Delsarte–Yudin and Cohn–Woo three-point bounds for 28 particles on the sphere S¹² with the Yukawa repulsion exp(−2r)/r

N = 28 classical particles lie on the unit sphere in ℝ¹³, and r is the chord between two. The energy E sums exp(−2r)/r over all 378 pairs, and E₀ is its minimum.

Bounds are rounded outwards (lower ones down, upper ones up). The percentages that pairs and triples leave or close come from the printed bounds.

Write exp(−2r)/r as f(t), with t = x·y = 1 − r²/2. The zonal polynomials of S¹² are P₁ = t, P₂ = (13t² − 1)/12, P₃ = (5t³ − t)/4, P₄ = (85t⁴ − 30t² + 1)/56, … By the addition theorem, each structure factor S_k = 1 + (1/14) Σ_pairs P_k(t) is a sum of squares. For h = Σ c_k P_k,
E = 392 c₀ − 14 h(1) + Σ_pairs (f − h) + 14 Σ_(k≥1) c_k S_k,
so E₀ ≥ 392 c₀ − 14 h(1) if h ≤ f and c₁, c₂, … ≥ 0.

Where should h touch f? The uniform moments are ⟨t^j⟩ = 0, 1/13, 0, 1/65, … If S₁ to S_m vanished, a particle's 27 partners would have Σ t^j = 28⟨t^j⟩ − 1 = −1, 15/13, −1, −37/65, … up to j = m. Rule m, the Gauss or Radau quadrature for these sums, puts w partners at each root t of a polynomial. As f's derivatives are nonnegative, its Hermite interpolant there is an h ≤ f. Each has c_k ≥ 0, and proves E₀ ≥ 14 Σ w f. The last column is the rule's own 1 + Σ w P_(m+1)(t), which no real configuration can make negative. All entries are calculated from the unrounded t and w.
m | polynomial | t (w) | f(t) | lower bound | S_(m+1)
1 | 27t + 1 | −1/27 (27) | 0.03897 | 14.728 | −1.2
2 | (t + 1)(169t − 1) | −1 (1.15), 0.006 (25.85) | 0.009158, 0.04227 | 15.443 | −0.19
3 | 91t² + 78t − 1 | −0.870 (1.52), 0.013 (25.48) | 0.01081, 0.04282 | 15.5053 | 2.2
At m = 4, the rule has a root outside (−1, 1). Rule 3 has S₅ = 0.47, S₆ = 1.3, S₇ = 0.70, S₈ = 1.2, S₉ = 0.90, and nothing negative up to k = 16, so by duality those degrees add nothing.

For an explicit h of degree 3, round the nodes to −0.9, −0.9, 0, 0 (doubled where h is tangent). Calculated unrounded and shown to 6 decimals, f's divided differences are
order 0: 0.010397, 0.010397, 0.041794, 0.041794
order 1: 0.013403, 0.034885, 0.080003
order 2: 0.023869, 0.05013
order 3: 0.029179
h = 0.010397 + 0.013403(t + 0.9) + 0.023869(t + 0.9)² + 0.029179(t + 0.9)²t
= 0.041794 + 0.080003t + 0.076392t² + 0.029179t³
= 0.04767 + 0.085839 P₁ + 0.070516 P₂ + 0.023344 P₃.
Here f − h = (t + 0.9)²t² f⁽⁴⁾(ξ)/24 ≥ 0, h(1) = 0.22737 and E₀ ≥ 15.503.

Could real particles follow rule 3? Call its shells A, B. The polynomials ℓ_a = Σ ℓ_ak P_k that are 1 on shell a and 0 on the others are 0.0143 − 1.1333 P₁, 0.9857 + 1.1333 P₁. Sums of their products would be uniform averages, so a pair in shell c, at t, would carry 28 Σ ℓ_ak ℓ_bk P_k(t)/n_k − ℓ_a(1)δ_bc − ℓ_b(1)δ_ac triangles with the other sides a and b, where n_k = 1, 13 counts harmonics. The table uses the unrounded t and ℓ.
ab on c | Gram determinant | count
AA on A | −2.586 | −0.162
AB on A | −0.494 | 0.682
BB on A | 0.243 | 24.798
AA on B | −0.494 | 0.041
AB on B | 0.243 | 1.479
BB on B | 1 | 23.001
The count is negative for AA on A. The count is positive, although a negative determinant forbids the triangle, for AB on A and AA on B. About one particle, each of its B partners would see others at azimuthal cosines −0.87 (×1.479), 0.012 (×23.001), so (from the unrounded values) their structure factors on S¹¹ would start 0, 0, 0.03, 2.18, 0.5, 1.22.

For three distinct particles x, y, z let u = x·y, v = x·z, p = y·z − uv and q = (1 − u²)(1 − v²). The zonal polynomials of the azimuths about x become Q₀ = 1, Q₁ = p, Q₂ = (12p² − q)/11, Q₃ = (14p³ − 3pq)/11, Q₄ = (224p⁴ − 84p²q + 3q²)/143, Q₅ = (288p⁵ − 160p³q + 15pq²)/143, … Averaged over triples, M_k[i, j] = 26⟨u^i v^j Q_k⟩ + ⟨u^(i+j) (1 − u²)^k⟩ is positive semidefinite, by the same addition theorem, and the Gram determinant requires q ≥ p². A semidefinite program adds this up to total degree D, and interval arithmetic verifies its bound.
D | moments | nearest shells t (w) with w > 0.06, uncertified | lower bound | seconds
6 | 22 | −1 (0.5), −0.78 (1), 0.01 (25.4), 0.34 (0.1) | 15.5224 | 0.3
8 | 40 | −1 (0.3), −0.9 (0.9), −0.25 (1.6), 0.02 (24.2) | 15.5508 | 0.7
10 | 66 | −1 (0.8), −0.8 (0.5), −0.37 (0.3), −0.02 (19.9), 0.11 (5.6) | 15.55786 | 2.8
12 | 101 | −1 (1), −0.72 (0.1), −0.08 (11.6), 0.06 (13.3), 0.16 (1) | 15.5619529 | 5.3
14 | 146 | −1 (1), −0.08 (13), 0.08 (13) | 15.5619731 | 18

The best of 1000 numerical descents has, numerically, the same distances around every particle. Its pairs lie at t = −1 (×14), −1/13 (×182), 1/13 (×182), where f = 0.009158, 0.03620, 0.04861. Its verified energy gives 15.5619731 ≤ E₀ ≤ 15.5619739. Random positions average 19.738, so the correlation energy (the amount that the upper bound saves) is 4.176. Pairs alone leave 1.4% of the correlation energy. Triples close 30.2% of that at D = 6, 80.3% at D = 8, 92.7% at D = 10, over 99.9% at D = 12 and over 99.9% at D = 14, leaving 1.9×10⁻⁵%.

At D = 8 the gain over pairs (uncertified) falls to 55% without M₀, 34% without M₁ and 65% without M₂. It stays above 95% without any one of q ≥ p², M₃ and M₄. At D = 14, no pair's slack can exceed the gap, so interval bounds on it show that a ground state has every r in [1.3, 1.5] or [1.99, 2].